The best order of 9 unequal ions in a linear harmonic trap

9 classical particles move on the x axis: 4 of kind A (charge q = 1, trap energy 0.5x²), 4 of kind B (charge q = 3, trap energy 1.5x²) and 1 of kind C (charge q = 6, trap energy 3x²). A pair at distance r adds qq′/r. Find the order in the ground state, and enclose its energy E₀.

Bounds, including the cost of other orders, are rounded outwards (lower ones down, upper ones up), and the closest rival's energy down and its slack up. Percentages come from the printed bounds.

Clusters first. Write each trap energy as kx²/2. The k total 22, so Lagrange's identity bounds the trap energy below by Σ_pairs kk′r²/44, and each pair can be minimized alone.
pair | number | energy | best r | minimum
AA | 6 | (1/44)r² + 1/r | 2.802 | 0.5353
AB | 16 | (3/44)r² + 3/r | 2.802 | 1.6060
AC | 4 | (3/22)r² + 6/r | 2.802 | 3.2119
BB | 6 | (9/44)r² + 9/r | 2.802 | 4.8179
BC | 4 | (9/22)r² + 18/r | 2.802 | 9.6358
So E₀ ≥ 109.20. The sum of a triple's three such pair energies has the minimum (certified as below) AAA 1.792 (×4), ABA 4.017 (×24), ACA 7.265 (×6), ABB 8.698 (×24), ACB 15.267 (×16), BBB 16.126 (×4), BCB 26.264 (×6). Each pair lies in 7 triples, and dividing the total by 7 gives E₀ ≥ 117.46. The 126 clusters of 4, divided by 21, give 124.90. The 126 clusters of 5, divided by 35, give 130.88.

In a fixed order each pair energy is convex in x′ − x, so it lies above its tangent at trial positions, a constant force qq′/r². The particles then decouple. With G the net force on one from the others, minimizing kx²/2 − Gx gives E ≥ E_trial − Σ (kx − G)²/(2k) for that whole order. Take AABBCBBAA at −4.03, −3.3, −2.4, −1.31, 0, 1.31, 2.4, 3.3, 4.03. For each later particle, a row gives the distance, the pair energy and the force on that particle.
A₁ | 0.73, 1.3699, 1.877 | 1.63, 1.8405, 1.129 | 2.72, 1.1029, 0.405 | 4.03, 1.4888, 0.369 | 5.34, 0.5618, 0.105 | 6.43, 0.4666, 0.073 | 7.33, 0.1364, 0.019 | 8.06, 0.1241, 0.015
A₂ | 0.9, 3.3333, 3.704 | 1.99, 1.5075, 0.758 | 3.3, 1.8182, 0.551 | 4.61, 0.6508, 0.141 | 5.7, 0.5263, 0.092 | 6.6, 0.1515, 0.023 | 7.33, 0.1364, 0.019
B₃ | 1.09, 8.2569, 7.575 | 2.4, 7.5, 3.125 | 3.71, 2.4259, 0.654 | 4.8, 1.875, 0.391 | 5.7, 0.5263, 0.092 | 6.43, 0.4666, 0.073
B₄ | 1.31, 13.7405, 10.489 | 2.62, 3.4351, 1.311 | 3.71, 2.4259, 0.654 | 4.61, 0.6508, 0.141 | 5.34, 0.5618, 0.105
C₅ | 1.31, 13.7405, 10.489 | 2.4, 7.5, 3.125 | 3.3, 1.8182, 0.551 | 4.03, 1.4888, 0.369
B₆ | 1.09, 8.2569, 7.575 | 1.99, 1.5075, 0.758 | 2.72, 1.1029, 0.405
B₇ | 0.9, 3.3333, 3.704 | 1.63, 1.8405, 1.129
A₈ | 0.73, 1.3699, 1.877
particle | G | kx | slack
A₁ | −3.992 | −4.03 | 0.00072
A₂ | −3.411 | −3.3 | 0.0062
B₃ | −7.077 | −7.2 | 0.0025
B₄ | −3.962 | −3.93 | 0.00017
C₅ | 0 | 0 | 0
B₆ | 3.962 | 3.93 | 0.00017
B₇ | 7.077 | 7.2 | 0.0025
A₈ | 3.411 | 3.3 | 0.0062
A₉ | 3.992 | 4.03 | 0.00072
The rows' pair energies sum to 7.091 + 8.124 + 21.0507 + 20.8141 + 24.5475 + 10.8673 + 5.1738 + 1.3699, and the trap adds 49.5592. The minimum for AABBCBBAA is therefore in [148.578, 148.598].

trial for AABBCBBAA | lower | upper | gap/E₀
equal spacing 1 from −4, matched to the equilibrium | 116 | 154 | 26%
equilibrium rounded to 0.1 | 148.47 | 148.61 | 0.094%
equilibrium rounded to 0.01 | 148.578 | 148.598 | 0.013%
equilibrium rounded to 0.001 | 148.596418 | 148.596438 | 1.3×10⁻⁵%
Measured from the final upper bound, the cluster bounds leave 27%, 21%, 16% and 12%.

The closest rival, AABBBCBAA, taken at −4.05, −3.33, −2.43, −1.36, −0.35, 0.93, 2.33, 3.26, 3.99, has the unbalanced forces −0.006, −0.021, 0.039, −0.033, −0.119, 0.076, 0.115, −0.058, −0.013, so it can't go below its energy less its slack, 148.905 − 0.008 = 148.897. Certifying all 318 orders (up to reflection) at their equilibria, in interval arithmetic, took 0.9 s. The table has the lowest 14 and the highest two.
rank | order | spacings | E, at least
1 | AABBCBBAA | 0.72, 0.91, 1.09, 1.31, 1.31, 1.09, 0.91, 0.72 | 148.596436
2 | AABBBCBAA | 0.72, 0.90, 1.07, 1.01, 1.28, 1.40, 0.92, 0.73 | 148.904
3 | AAABBCBBA | 0.70, 0.59, 0.82, 1.04, 1.29, 1.34, 1.15, 1.08 | 148.925
4 | AAABCBBBA | 0.70, 0.60, 0.83, 1.35, 1.29, 1.03, 1.13, 1.08 | 148.985
5 | AABBCBABA | 0.72, 0.91, 1.09, 1.31, 1.30, 0.77, 0.81, 1.07 | 149.017
6 | AABBCABBA | 0.72, 0.91, 1.09, 1.30, 0.98, 0.76, 1.13, 1.08 | 149.100
7 | AABACBBBA | 0.72, 0.90, 0.80, 1.02, 1.28, 1.03, 1.13, 1.08 | 149.117
8 | AABABCBBA | 0.72, 0.89, 0.77, 0.74, 1.28, 1.33, 1.15, 1.08 | 149.172
9 | AABBACBBA | 0.72, 0.90, 1.06, 0.74, 0.97, 1.33, 1.15, 1.08 | 149.185
10 | AABBBCABA | 0.72, 0.90, 1.07, 1.01, 1.28, 1.05, 0.85, 1.08 | 149.214
11 | AABCBBABA | 0.73, 0.92, 1.40, 1.28, 1.00, 0.76, 0.80, 1.06 | 149.347
12 | ABABCBABA | 1.07, 0.81, 0.77, 1.30, 1.30, 0.77, 0.81, 1.07 | 149.439
13 | AABCABBBA | 0.73, 0.92, 1.40, 0.96, 0.72, 1.01, 1.12, 1.07 | 149.480
14 | AAABBBCBA | 0.69, 0.59, 0.81, 1.02, 0.99, 1.29, 1.48, 1.10 | 149.492
317 | BBAAAABBC | 1.16, 0.69, 0.44, 0.42, 0.42, 0.65, 0.97, 1.37 | 155.66
318 | BBBAAAABC | 1.19, 1.00, 0.65, 0.42, 0.41, 0.42, 0.66, 1.34 | 155.86
The first equilibrium's energy is at most 148.596437. So 148.596436 ≤ E₀ ≤ 148.596437, and the ground state is AABBCBBAA. Any inequivalent order costs at least 0.30 more, about 0.20% of E₀.